BH₅⁹⁺ as a pentagonal pyramid: a lower bound from the local energy, built term by term

An electron moves around these fixed nuclei, with positions (x, y, z) in bohr:
  1: charge 5 at (0, 0, 0.007)
  2: charge 1 at (0.272, 0, −0.169)
  3: charge 1 at (0.084, 0.259, −0.169)
  4: charge 1 at (−0.22, 0.16, −0.169)
  5: charge 1 at (−0.22, −0.16, −0.169)
  6: charge 1 at (0.084, −0.259, −0.169)
E is the ground-state energy. In atomic units, without the constant repulsion between the nuclei, H = −∇²/2 + V, where V is the sum over the nuclei of −(charge)/(distance from the nucleus). Write Δ for ∇².
A variational calculation with many Gaussians gives E ≈ −27.163 (computed). The task is to prove a lower bound without a basis set.

Terms that are alike share a coefficient, and are written as sums:
  Σ is over all the nuclei
  Σ_A is over nucleus 1
  Σ_B is over nuclei 2, 3, 4, 5 and 6
  Σ_K is over the pairs (1, 2), (1, 3), (1, 4), (1, 5) and (1, 6), 0.32 apart
  Σ_L is over the pairs (2, 3), (2, 6), (3, 4), (4, 5) and (5, 6), 0.32 apart
  Σ_T is over the triples (1, 2, 3), (1, 2, 6), (1, 3, 4), (1, 4, 5) and (1, 5, 6)
Inside a sum, a, b and d are the electron's distances from the first, second and third nucleus. So |∇a| = 1 and Δa = 2/a, and c = ∇a·∇b is the cosine of the angle between the directions to the two nuclei. Also r² = x² + y² + z².

The local energy of φ = exp(−S) is
  W = Hφ/φ = V + ΔS/2 − |∇S|²/2.
For any state ψ, integration by parts gives ⟨ψ|H − W|ψ⟩ = ∫|∇ψ − ψ∇φ/φ|²/2 ≥ 0, so E ≥ inf W (Barta's inequality). Here S must be finite inside the region. It may have cusps, but no kink across a surface, which would add a delta function to W. W is concave in the coefficients of S, so optimizing them is a convex problem with one constraint for each configuration, and only a few constraints are active. Adding a multiple of f to S changes W at the rate Δf/2 − ∇S·∇f. It can raise the best bound by at most its coefficient times the sum of these rates, weighted by the active constraints' Lagrange multipliers. Limits are for ε → 0⁺. Where W diverges, the constraint is that its leading coefficient is not negative, and the rates are those of that coefficient. The rates use the printed coefficients. Multipliers and optimized values are only computed. The multipliers add up to 1, apart from those where W diverges, and negligible ones are left out. “Proved” means that W ≥ the bound was verified for all configurations by interval arithmetic on boxes, with 1/r as a coordinate far away, and with each pole bounded through its coefficient. Proved bounds are rounded down, and the gaps and their percentages come from the bounds and E as printed.

Start with S = α Σ_A(a) + β Σ_B(a), a product of orbitals on all the nuclei. W's poles at the nuclei must not be negative, so α ≥ 5 and β ≥ 1. But far away all the ∇a are parallel, so |∇S|² tends to at least 100, and the best bound is only −50. S needs each cusp only near its own nucleus.

Each new term comes from a scan of simple ones, with additive constants sized from the variational calculation. Every candidate in turn is added, with all the coefficients roughly optimized, and one is picked by how close its bound comes to the computed E, with a penalty for a long formula. The other candidates shown are sampled afterwards, favouring those that gain, but leaving out any that beat it or nearly tie. Pairs of the candidates shown are tried too, though some may be skipped. A pair is kept only if it looks clearly better than those tried that include the term picked and have no tiny coefficient. The search also tries dropping a term that it added earlier, or changing any additive constant in it. These tries are reported only when they are adopted.

Round 1. About 150 candidates are tried for a term γf, including these:
  f = ln(0.03 Σ_A(exp(−4a)) + Σ_B(exp(−4a))).
  f = ln(10 Σ_A(exp(−4a)) + Σ_B(exp(−4a))).
  f = Σ_A(ln(0.5 + a)), Δf = Σ_A(2/(a(0.5 + a)) − 1/(0.5 + a)²).
  f = Σ_A(ln(0.2 + a)), Δf = Σ_A(2/(a(0.2 + a)) − 1/(0.2 + a)²).
  f = ln(5 Σ_A(exp(−6a)) + Σ_B(exp(−6a))).
  f = Σ_L(1/(a + b)), Δf = Σ_L(−2/(a(a + b)²) − 2/(b(a + b)²) + 4(1 + c)/(a + b)³).
  f = Σ_K(a/(a + b)), Δf = Σ_K(2/(a(a + b)) − 2(2 + c)/(a + b)² − 2a/(b(a + b)²) + 4a(1 + c)/(a + b)³).
With all the coefficients optimized again:
  f | best γ | bound
  ln(0.03 Σ_A(exp(−4a)) + Σ_B(exp(−4a))) | −0.45 | −30.2
  ln(10 Σ_A(exp(−4a)) + Σ_B(exp(−4a))) | −0.92 | −27.9
  Σ_A(ln(0.5 + a)) | 1.4 | −39.5
  Σ_A(ln(0.2 + a)) | 0.32 | −39.3
  ln(5 Σ_A(exp(−6a)) + Σ_B(exp(−6a))) | −0.30 | −28.1
  Σ_L(1/(a + b)) | −0.071 | −39.0
  Σ_K(a/(a + b)) | no gain (meaning under about 1% of what is left to gain)
Keep ln(10 Σ_A(exp(−4a)) + Σ_B(exp(−4a))), so that S = α Σ_A(a) + β Σ_B(a) + γ ln(10 Σ_A(exp(−4a)) + Σ_B(exp(−4a))).
With γ = −0.93, β = 0.2 and α = 1.83, E ≥ −27.89 is proved, which leaves a gap of 0.73 to the computed E.
At the optimum, the active constraints are:
  (1) (−0.13, 0, −0.27), 0.21 from nuclei 4 and 5: multiplier 0.59
  (2) (0, 0, 0.12), 0.11 from nucleus 1: multiplier 0.41

Round 2. About 140 candidates are tried for a term δf, including these:
  f = Σ_K(a/(0.5 + b)), Δf = Σ_K(2/(a(0.5 + b)) − 2a/(b(0.5 + b)²) − 2c/(0.5 + b)² + 2a/(0.5 + b)³).
  f = ln(Σ(exp(−4a))), for which, with m for the sum, ∇m = Σ((−4 exp(−4a))∇a), Δm = Σ((16 − 8/a) exp(−4a)) and Δf = Δm/m − |∇m|²/m².
  f = ln(Σ(1/(0.5 + a)²)), for which, with m for the sum, ∇m = Σ((−2/(0.5 + a)³)∇a), Δm = Σ(6/(0.5 + a)⁴ − 4/(a(0.5 + a)³)) and Δf = Δm/m − |∇m|²/m².
  f = Σ_L((a − b)²/(a + b)²), Δf = Σ_L(4(a − b)/(a(a + b)²) − 4(a − b)/(b(a + b)²) + 4(1 − c)/(a + b)² − 4(a − b)²/(a(a + b)³) − 4(a − b)²/(b(a + b)³) + 12(1 + c)(a − b)²/(a + b)⁴).
  f = Σ_T(1/(a + b + d)).
  f = Σ_A(1/(0.2 + a²)), Δf = Σ_A(8a²/(0.2 + a²)³ − 6/(0.2 + a²)²).
  f = ln(Σ(a)), for which, with m for the sum, ∇m = Σ((1)∇a), Δm = Σ(2/a) and Δf = Δm/m − |∇m|²/m².
With all the coefficients optimized again:
  f | rates at (1), (2) | weighted sum | best δ | bound
  Σ_K(a/(0.5 + b)) | −16, 13 | −4.1 | −0.13 | −27.42
  ln(Σ(exp(−4a))) | 1.0, 3.1 | 1.9 | 0.041 | −27.81
  ln(Σ(1/(0.5 + a)²)) | 0.97, 3.2 | 1.9 | 0.11 | −27.74
  Σ_L((a − b)²/(a + b)²) | 19, 5.2 | 13 | 0.0011 | −27.86
  Σ_T(1/(a + b + d)) | 28, 56 | 39 | 0.015 | −27.53
  Σ_A(1/(0.2 + a²)) | 17, −30 | −2.3 | −0.012 | −27.85
  ln(Σ(a)) | 0.88, −5.8 | −1.9 | −0.24 | −27.60
Keep Σ_K(a/(0.5 + b)), so that S = α Σ_A(a) + β Σ_B(a) + γ ln(10 Σ_A(exp(−4a)) + Σ_B(exp(−4a))) + δ Σ_K(a/(0.5 + b)).
With δ = −0.13, γ = −0.85, β = 0.182 and α = 2.817, E ≥ −27.43 is proved, which leaves a gap of 0.27.
At the optimum, the active constraints are:
  (1) (−0.001, 0, −0.235), 0.24 from nucleus 1: multiplier 0.51
  (2) (−0.34, 0.25, −0.32), 0.21 from nucleus 4: multiplier 0.31
  (3) (0, 0, 0.07), 0.063 from nucleus 1: multiplier 0.18

Round 3. About 140 candidates are tried for a term ηf, including these:
  f = Σ_L(1/(0.05 + ab)), Δf = Σ_L(−2a/(b(0.05 + ab)²) − 2b/(a(0.05 + ab)²) − 2c/(0.05 + ab)² + 2a²/(0.05 + ab)³ + 2b²/(0.05 + ab)³ + 4abc/(0.05 + ab)³).
  f = Σ_L(ab/(0.05 + a + b)), Δf = Σ_L(2a/(b(0.05 + a + b)) + 2b/(a(0.05 + a + b)) + 2c/(0.05 + a + b) − 2a(2 + c)/(0.05 + a + b)² − 2b(2 + c)/(0.05 + a + b)² + 4ab(1 + c)/(0.05 + a + b)³).
  f = Σ_L(ab/(0.2 + a + b)), Δf = Σ_L(2a/(b(0.2 + a + b)) + 2b/(a(0.2 + a + b)) + 2c/(0.2 + a + b) − 2a(2 + c)/(0.2 + a + b)² − 2b(2 + c)/(0.2 + a + b)² + 4ab(1 + c)/(0.2 + a + b)³).
  f = Σ_K(ln(0.2 + ab)), Δf = Σ_K(2a/(b(0.2 + ab)) + 2b/(a(0.2 + ab)) + 2c/(0.2 + ab) − a²/(0.2 + ab)² − b²/(0.2 + ab)² − 2abc/(0.2 + ab)²).
With all the coefficients optimized again:
  f | rates at (1), (2), (3) | weighted sum | best η | bound
  Σ_L(1/(0.05 + ab)) | −18, 450, 390 | 200 | 0.00040 | −27.359
  Σ_L(ab/(0.05 + a + b)) | 3.4, −8.8, −4.1 | −1.7 | −0.034 | −27.367
  Σ_L(ab/(0.2 + a + b)) | 3.8, −8.2, −3.6 | −1.3 | −0.049 | −27.370
  Σ_K(ln(0.2 + ab)) | 5.6, −45, 86 | 4.4 | 0.051 | −27.314
Keep Σ_K(ln(0.2 + ab)), so that S = α Σ_A(a) + β Σ_B(a) + γ ln(10 Σ_A(exp(−4a)) + Σ_B(exp(−4a))) + δ Σ_K(a/(0.5 + b)) + η Σ_K(ln(0.2 + ab)).
With η = 0.05, δ = −0.076, γ = −0.8, β = 0.181 and α = 2.274, E ≥ −27.318 is proved, which leaves a gap of 0.16.
At the optimum, the active constraints are:
  (1) (−0.15, 0, −0.05), 0.16 from nucleus 1: multiplier 0.51
  (2) (−0.34, 0.25, −0.19), 0.15 from nucleus 4: multiplier 0.31
  (3) (0, 0, 0.12), 0.11 from nucleus 1: multiplier 0.18

Round 4. About 130 candidates are tried for a term ζf, including these:
  f = Σ_L(1/(a + b)).
  f = Σ_T(abd/(a + b + d)²).
  f = √(0.2 + r²), Δf = 3/√(0.2 + r²) − r²/((0.2 + r²)√(0.2 + r²)).
  f = ln(Σ(1/(0.1 + a²))), for which, with m for the sum, ∇m = Σ((−2a/(0.1 + a²)²)∇a), Δm = Σ(8a²/(0.1 + a²)³ − 6/(0.1 + a²)²) and Δf = Δm/m − |∇m|²/m².
  f = Σ_A(a²/(0.5 + a)), Δf = Σ_A(6/(0.5 + a) − 6a/(0.5 + a)² + 2a²/(0.5 + a)³).
With all the coefficients optimized again:
  f | rates at (1), (2), (3) | weighted sum | best ζ | bound
  Σ_L(1/(a + b)) | −43, 76, 64 | 13 | 0.0021 | −27.299
  Σ_T(abd/(a + b + d)²) | −0.58, −1.8, 0.60 | −0.75 | −0.051 | −27.291
  √(0.2 + r²) | 1.5, −2.7, 1.6 | 0.22 | 0.12 | −27.295
  ln(Σ(1/(0.1 + a²))) | −6.9, 5.4, 2.4 | −1.4 | −0.038 | −27.274
  Σ_A(a²/(0.5 + a)) | 1.5, −2.8, 2.0 | 0.26 | 0.093 | −27.295
Keep ln(Σ(1/(0.1 + a²))), so that S = α Σ_A(a) + β Σ_B(a) + γ ln(10 Σ_A(exp(−4a)) + Σ_B(exp(−4a))) + δ Σ_K(a/(0.5 + b)) + η Σ_K(ln(0.2 + ab)) + ζ ln(Σ(1/(0.1 + a²))).
With ζ = −0.04, η = 0.052, δ = −0.068, γ = −0.77, β = 0.1657 and α = 2.297, E ≥ −27.278 is proved, which leaves a gap of 0.12.
At the optimum, the active constraints are:
  (1) (0, 0, −0.13), 0.14 from nucleus 1: multiplier 0.32
  (2) (−0.31, 0.23, −0.19), 0.12 from nucleus 4: multiplier 0.24
  (3) (0, 0, 0.15), 0.14 from nucleus 1: multiplier 0.22
  (4) (0, 0, −0.43), 0.38 from nuclei 2, 3, 4, 5 and 6: multiplier 0.15
  (5) (0, 0, 0.09), 0.083 from nucleus 1: multiplier 0.07

Round 5. Try other constants in the term Σ_K(a/(0.5 + b)), written as Σ_K(a/(k + b)):
  k = 0.1: −27.345
  k = 0.2: −27.313
  k = 1: −27.254
Keep k = 1, so that S = α Σ_A(a) + β Σ_B(a) + γ ln(10 Σ_A(exp(−4a)) + Σ_B(exp(−4a))) + δ Σ_K(a/(1 + b)) + η Σ_K(ln(0.2 + ab)) + ζ ln(Σ(1/(0.1 + a²))).
With ζ = −0.04, η = 0.046, δ = −0.194, γ = −0.796, β = 0.1654 and α = 2.577, E ≥ −27.259 is proved, which leaves a gap of 0.096.
At the optimum, the active constraints are:
  (1) (0, 0, −0.15), 0.16 from nucleus 1: multiplier 0.37
  (2) (−0.34, 0.25, −0.22), 0.16 from nucleus 4: multiplier 0.26
  (3) (0, 0, 0.17), 0.16 from nucleus 1: multiplier 0.19
  (4) (0, 0, 0.1), 0.093 from nucleus 1: multiplier 0.12
  (5) (−0.257, 0.187, −0.153), 0.049 from nucleus 4: multiplier 0.03
  (6) (0, 0, −0.47), 0.41 from nuclei 2, 3, 4, 5 and 6: multiplier 0.03

Round 6. About 130 candidates are tried for a term κf, including these:
  f = z²/√(0.02 + r²), Δf = −7z²/((0.02 + r²)√(0.02 + r²)) + 3r²z²/((0.02 + r²)²√(0.02 + r²)) + 2/√(0.02 + r²).
  f = z²/(0.02 + r²)², Δf = 2/(0.02 + r²)² − 28z²/(0.02 + r²)³ + 24r²z²/(0.02 + r²)⁴.
  f = z/(0.02 + r²)², Δf = 24r²z/(0.02 + r²)⁴ − 20z/(0.02 + r²)³.
  f = ln(Σ(1/(1 + a)²)), for which, with m for the sum, ∇m = Σ((−2/(1 + a)³)∇a), Δm = Σ(6/(1 + a)⁴ − 4/(a(1 + a)³)) and Δf = Δm/m − |∇m|²/m².
With all the coefficients optimized again:
  f | rates at (1), (2), (3), (4), (5), (6) | weighted sum | best κ | bound
  z²/√(0.02 + r²) | −6.8, 0.24, −9.2, −5.8, 1.4, −8.2 | −5.1 | −0.0051 | −27.246
  z²/(0.02 + r²)² | −1600, 29, −1100, −3000, 63, 52 | −1200 | −0.000027 | −27.231
  z/(0.02 + r²)² | 4400, −160, −660, −20000, −370, −310 | −960 | no gain
  ln(Σ(1/(1 + a)²)) | −3.8, 4.3, 3.7, 0.79, −4.7, 4.2 | 0.49 | 0.050 | −27.241
Keep z²/(0.02 + r²)², so that S = α Σ_A(a) + β Σ_B(a) + γ ln(10 Σ_A(exp(−4a)) + Σ_B(exp(−4a))) + δ Σ_K(a/(1 + b)) + η Σ_K(ln(0.2 + ab)) + ζ ln(Σ(1/(0.1 + a²))) + κz²/(0.02 + r²)².
With κ = −0.00003, ζ = −0.04, η = 0.047, δ = −0.195, γ = −0.795, β = 0.1645 and α = 2.571, E ≥ −27.233 is proved, which leaves a gap of 0.070.

In all, S = 2.571 Σ_A(a) + 0.1645 Σ_B(a) − 0.795 ln(10 Σ_A(exp(−4a)) + Σ_B(exp(−4a))) − 0.195 Σ_K(a/(1 + b)) + 0.047 Σ_K(ln(0.2 + ab)) − 0.04 ln(Σ(1/(0.1 + a²))) − 0.00003z²/(0.02 + r²)²
gives E ≥ −27.233. The gap is 0.26% of the binding energy, −E.